Building the Kantorovich potential of three electrons on 8 sites of a simple cubic lattice

A finite lattice model has three electrons, at most one per site. The sites are A (1,0,0), B (0,1,0), C (1,1,0), D (2,1,0), E (1,2,0), F (2,2,0), G (0,1,1), H (1,2,1). The softened Coulomb pair energy 120/√(r² + 1) is rounded to w = 85, 69, 60, 54, 49, 45 at squared distances r² = 1, 2, 3, 4, 5, 6. The mean occupations are ρ = A 0.95, B 0.3, C 0.45, D 0.3, E 0.25, F 0.25, G 0.25, H 0.25. A plan is a mixture of configurations (lists of occupied sites) with these means, and V is the least mean repulsion of any plan. No quantum state with these occupations has less.

The pair energies are
   B  C  D  E  F  G  H
A 69 85 69 54 49 60 49
B    85 54 69 49 85 60
C       85 85 69 69 69
D          69 85 49 60
E             85 60 85
F                45 69
G                   69

Given any potential u on the sites, call a configuration's repulsion minus its sum of u its net energy. If c is the lowest of the 56 net energies, averaging gives V ≥ c + Σ u_i ρ_i. Start from u = 0. The lowest configuration is AFG, so V ≥ c = 49 + 60 + 45 = 154.

If every lowest configuration has at most k electrons in a set S, but ρ(S) > k, raising u on S by δ gains δ(ρ(S) − k), until a fuller configuration ties. Each step scans many sets for an S with a large gain. It lists the configurations that are lowest, then one that ties with them soonest and its present net energy.
1. S = AC has ρ = 1.4 but gets 1 from AFG. ACF has 2 there, at 203, so δ = 49. Now u = (49, 0, 49, 0, 0, 0, 0, 0), c = 105, V ≥ 173.6.
2. S = BDE has ρ = 0.85 but gets none from ACF, ACH, AFG. ABF has 1 there, at 167 − 49 = 118, so δ = 13. Now u = (49, 13, 49, 13, 13, 0, 0, 0), c = 105, V ≥ 184.65.
3. S = BCDEG has ρ = 1.55 but gets 1 from ABF, ACF, ACH, AFG. AEG has 2 there, at 174 − 49 − 13 = 112, so δ = 7. Now u = (49, 20, 56, 20, 20, 0, 7, 0), c = 98, V ≥ 188.5.
4. S = D has ρ = 0.3 but gets none from ABF, ACF, ACH, AEG, AFG. ADG has 1 there, at 178 − 49 − 20 − 7 = 102, so δ = 4. Now u = (49, 20, 56, 24, 20, 0, 7, 0), c = 98, V ≥ 189.7.
5. S = BCDEFGH has ρ = 2.05 but gets 2 from ABF, ACF, ACH, ADG, AEG, AFG. CDG has 3 there, at 203 − 56 − 24 − 7 = 116, so δ = 18. Now u = (49, 38, 74, 42, 38, 18, 25, 18), c = 62, V ≥ 190.6.
6. S = ABCDE has ρ = 2.25 but gets at most 2 from ABF, ACF, ACH, ADG, AEG, AFG, CDG. ABD has 3 there, at 192 − 49 − 38 − 42 = 63, so δ = 1. Now u = (50, 39, 75, 43, 39, 18, 25, 18), c = 60, V ≥ 190.85.

The lowest configurations can now be mixed into ρ, and such a plan attains the bound:
probability | configuration | repulsion | sum of u
0.25 | ACH | 85 + 49 + 69 = 203 | 143
0.2 | ABD | 69 + 69 + 54 = 192 | 132
0.2 | AEG | 54 + 60 + 60 = 174 | 114
0.15 | ACF | 85 + 49 + 69 = 203 | 143
0.1 | ABF | 69 + 49 + 49 = 167 | 107
0.05 | ADE | 69 + 54 + 69 = 192 | 132
0.05 | CDG | 85 + 69 + 49 = 203 | 143
Hence V = 0.25·203 + 0.2·192 + 0.2·174 + 0.15·203 + 0.1·167 + 0.05·192 + 0.05·203 = 190.85, which is 61.09 below the mean field, Σ_{i<j} w_ij ρ_i ρ_j = 251.94. Relative to that 61.09, the gap was 60% initially, 28% after step 1, 3.8% after step 3 and 0.41% after step 5.

A state with this density exceeds V by its mean net energy above c. The next configurations are AFG (1 above), ABE (4 above), ACG (4 above), CFG (5 above), ADH (7 above) and BCD (7 above). So any state with this density, quantum or classical, whose repulsion is at most 190.95 has at least 90% of its probability on the nine lowest ones.